Is there a gap in a chain of 4 species with biased exchange?

Each site of an infinite chain has the states |0⟩, |1⟩, |2⟩, |3⟩, and H = Σhᵢ, where hᵢ acts on 2 consecutive sites as 2P₁ + P₂ + P₃ + 2P₄ + 3P₅ + P₆ + (1/2)P₇, with orthogonal projectors on
P₁: 3|01⟩ − |10⟩
P₂: |02⟩ − 4|20⟩
P₃: |03⟩ − 4|30⟩
P₄: 3|12⟩ − |21⟩
P₅: |13⟩ − 2|31⟩
P₆: |23⟩ − 2|32⟩
P₇: the span of |11⟩, |22⟩, |33⟩
Bound Δ, the infimum of the positive spectrum over all finite defects and domain walls between zero-energy states.

All bounds are rounded outwards (lower ones down, upper ones up). The percentage width comes from the printed bounds.

The moves conserve the counts N(1), N(2) and N(3). Up to period 3, the repeating pattern on which no term acts is 0.

Upper bounds. H maps a finite defect in such patterns only to other shapes and positions of it, and any positive level among these is at least Δ (z is the Bloch phase per step, tried at ±1). A search of hundreds of defects for low levels gave these examples:
- …000 1 000… only hops, in steps of 1. On it 5H = 10 − 3z − 3z⁻¹. At z = 1 this is 4/5.
- …000 2 000… only hops, in steps of 1. On it 17H = 17 − 4z − 4z⁻¹. At z = 1 this is 9/17.
- …000 12 000… reaches more than 1000 shapes. Keeping 3, 10, 40, 200, 1000 of them, always adding the narrowest neighbour (widths up to 3, 6, 21, 101, 501), and minimizing ⟨H²⟩/⟨H⟩, which ignores zero modes, gives Δ ≤ 0.723, 0.108, 0.107, 0.107, 0.107, the last at z = 1.

On 3 sites, h₁+h₂ splits the strings on which it acts into connected classes. Those with the lowest nonzero levels are:
011 101 110 (and 2 more with this spectrum): [[23,−6,0], [−6,20,−6], [0,−6,7]]/10, characteristic polynomial 100x³ − 500x² + 689x − 214, eigenvalues 0.437, 1.73, 2.84
012 021 102 120 201 210: [[306,−51,−51,0,0,0], [−51,22,0,0,−20,0], [−51,0,22,−20,0,0], [0,0,−20,233,0,−51], [0,−20,0,0,233,−51], [0,0,0,−51,−51,34]]/85, characteristic polynomial x(425x² − 1275x + 278)(425x³ − 2975x² + 5378x − 806), eigenvalues 0, 0.164, 0.237, 2.76, 3.03, …
022 202 220 (and 1 more with this spectrum): [[19,−8,0], [−8,34,−8], [0,−8,49]]/34, characteristic polynomial (x − 1)(1156x² − 2312x + 803), eigenvalues (34 − √353)/34, 1, (34 + √353)/34
113 131 311 (and 1 more with this spectrum): [[11,−12,0], [−12,30,−12], [0,−12,29]]/10, characteristic polynomial 100x³ − 700x² + 1231x − 381, eigenvalues 0.392, 2.21, 4.40
223 232 322 (and 1 more with this spectrum): [[7,−4,0], [−4,10,−4], [0,−4,13]]/10, characteristic polynomial (x − 1)(100x² − 200x + 59), eigenvalues (10 − √41)/10, 1, (10 + √41)/10

Lower bounds. Let εₘ be the least nonzero level of m consecutive terms with open ends. Terms more than 1 apart commute, so their products are ≥ 0, and ‖h‖ ≤ 3. Squaring the block and adding its translates, as Knabe did, then gives Δ ≥ (mεₘ − 3)/(m − 1), which no length below makes positive. More flexibly, a semidefinite program makes Σᵢⱼhᵢhⱼ/(m − |i − j|) − γΣhᵢ/m + Y⊗1 − 1⊗Y ≥ 0 on the block, where Y acts on the excited states of m − 1 terms, within each class of strings that they connect. Over all translates Y cancels and only distant products are missing, so H² ≥ γH and Δ ≥ γ.
m | largest matrix | εₘ ≥ | in the class of | unknowns in Y | γ | seconds
2 | 6 | 0.1644 | 012 | 9 | fails (≈ −1.1) | 0.02
3 | 24 | 0.0974 | 0012 | 126 | fails (≈ −0.069) | 0.1
4 | 60 | 0.0873 | 00012 | 1413 | 0.0732 | 1
5 | 180 | 0.0809 | 000123 | – | not run | 0.2

What mattered at m = 4. Each version of that inequality is limited by a worst block state (uncertified), whose products at distance 0, 1, … add up to about the best γ, in units of its energy. With Y = 0 it has 1, 11, 51, 37% of its energy on successive terms, whereas Y forces equal shares.
version | % of its energy in the leading parts of h | products by distance | γ
Y = 0 | P₁: 53, P₄: 40, P₂: 7 | 1.930, −2.462, 0.053, 0.002 | none
no products beyond distance 1 | P₄: 42, P₁: 36, P₂: 22 | 1.781, −2.178 | none
full | P₄: 44, P₂: 29, P₁: 27 | 1.7143, −1.9844, 0.3219, 0.0213 | 0.0732

So 0.0732 ≤ Δ ≤ 0.107, a width of 32% of the upper bound.